Two coupled potential curves

(a) A particle on the line with two internal states has H = −d²/dx² + [[V₁, C], [C, V₂]] (ħ²/2m = 1), with V₁ = x², V₂ = 4x² − 4x and C = x/2. Enclose its lowest energy E₀.
(b) As in (a), with V₂ = 4x² − 4x + 1.

Bounds are rounded outwards (lower ones down, upper ones up). Gaps and percentages come from the rounded numbers as printed.

(a) Each channel obeys −d²/dx² ≥ W′ − W² with a W of its own. So with Uᵢ = Vᵢ + Wᵢ′ − Wᵢ², H ≥ E if U₁ > E and (U₁ − E)(U₂ − E) ≥ C² everywhere.

Take W₁ = W₂ = x, and E = −2/3. Then
  U₁ − E = 5/3
  U₂ − E = 3x² − 4x + 5/3
  (U₁ − E)(U₂ − E) − C² = 19x²/4 − 20x/3 + 25/9 = 4(x − 5/6)² + 3x²/4
so E₀ ≥ −2/3 > −0.667.

Take W₁ = 9x/10 − 1/10 and W₂ = 9x/5 − 1, and E = 3/5. Then
  U₁ − E = 19x²/100 + 9x/50 + 29/100 = (19/100)(x + 9/19)² + 47/190
  U₂ − E = 19x²/25 − 2x/5 + 1/5
  (U₁ − E)(U₂ − E) − C² = 361x⁴/2500 + 38x³/625 − 159x²/2500 − 2x/25 + 29/500 = (361/2500)(x² + 4x/19 − 1/2)² + (93/1250)(x − 1/3)² + 409/30000
so E₀ ≥ 3/5 = 0.6.

Upper bound. Put exp(−a(x − bᵢ)²/2) in channel i, with overlap exp(−a(b₁ − b₂)²/4). For a = 2, b₁ = 1/2 and b₂ = 1/2, the channels' energies are 1 + 1/4 + 1/4 = 3/2 and 1 + 1 − 1 = 1, and their coupling is 1/4. So E₀ ≤ 5/4 − √((1/4)² + 1/16) = 5/4 − √2/4 < 0.897.

So 0.600 ≤ E₀ ≤ 0.897, a gap of 16% of the height above the lower adiabatic curve's minimum (1.87). Numerically (uncertified) E₀ ≈ 0.8195. On the same scale the lower bounds −0.667 and 0.600 miss it by 79% and 12%, and the upper by 4.1%.

(b) Take W₁ = W₂ = 3x/4 − 1/4, and E = 1/2. Then
  U₁ − E = 7x²/16 + 3x/8 + 3/16 = (3/16)(x + 1)² + x²/4
  U₂ − E = 55x²/16 − 29x/8 + 19/16
  (U₁ − E)(U₂ − E) − C² = 385x⁴/256 − 19x³/64 − 57x²/128 − 15x/64 + 57/256 = (x − 3/5)²[(385/256)(x + 193/385)² + 14459/61600] + (21/100)(x − 1/10)²
so E₀ ≥ 1/2 = 0.5.

Take W₁ = 9x/10 − 1/40 and W₂ = 9x/5 − 9/10, and E = 7/8. Then
  U₁ − E = 19x²/100 + 9x/200 + 39/1600 = (19/100)(x + 9/76)² + 33/1520
  U₂ − E = 19x²/25 − 19x/25 + 223/200
  (U₁ − E)(U₂ − E) − C² = 361x⁴/2500 − 551x³/5000 − 2153x²/40000 + 633x/20000 + 8697/320000 = (x − 3/4)²[(361/2500)(x + 7/19)² + 321/80000] + (3/3200)(x + 77/20)²
so E₀ ≥ 7/8 = 0.875.

For a = 1, b₁ = 0 and b₂ = 1, the channels' energies are 1/2 + 1/2 = 1 and 1/2 + 2 + 1 = 7/2, and their coupling is e^(−1/4)/4. So E₀ ≤ 9/4 − √((5/4)² + e^(−1/2)/16) < 0.985.

So 0.875 ≤ E₀ ≤ 0.985, a gap of 9.8% of the height above the lower adiabatic curve's minimum (1.12). Numerically (uncertified) E₀ ≈ 0.9620. On the same scale the lower bounds 0.500 and 0.875 miss it by 41% and 7.8%, and the upper by 2.1%.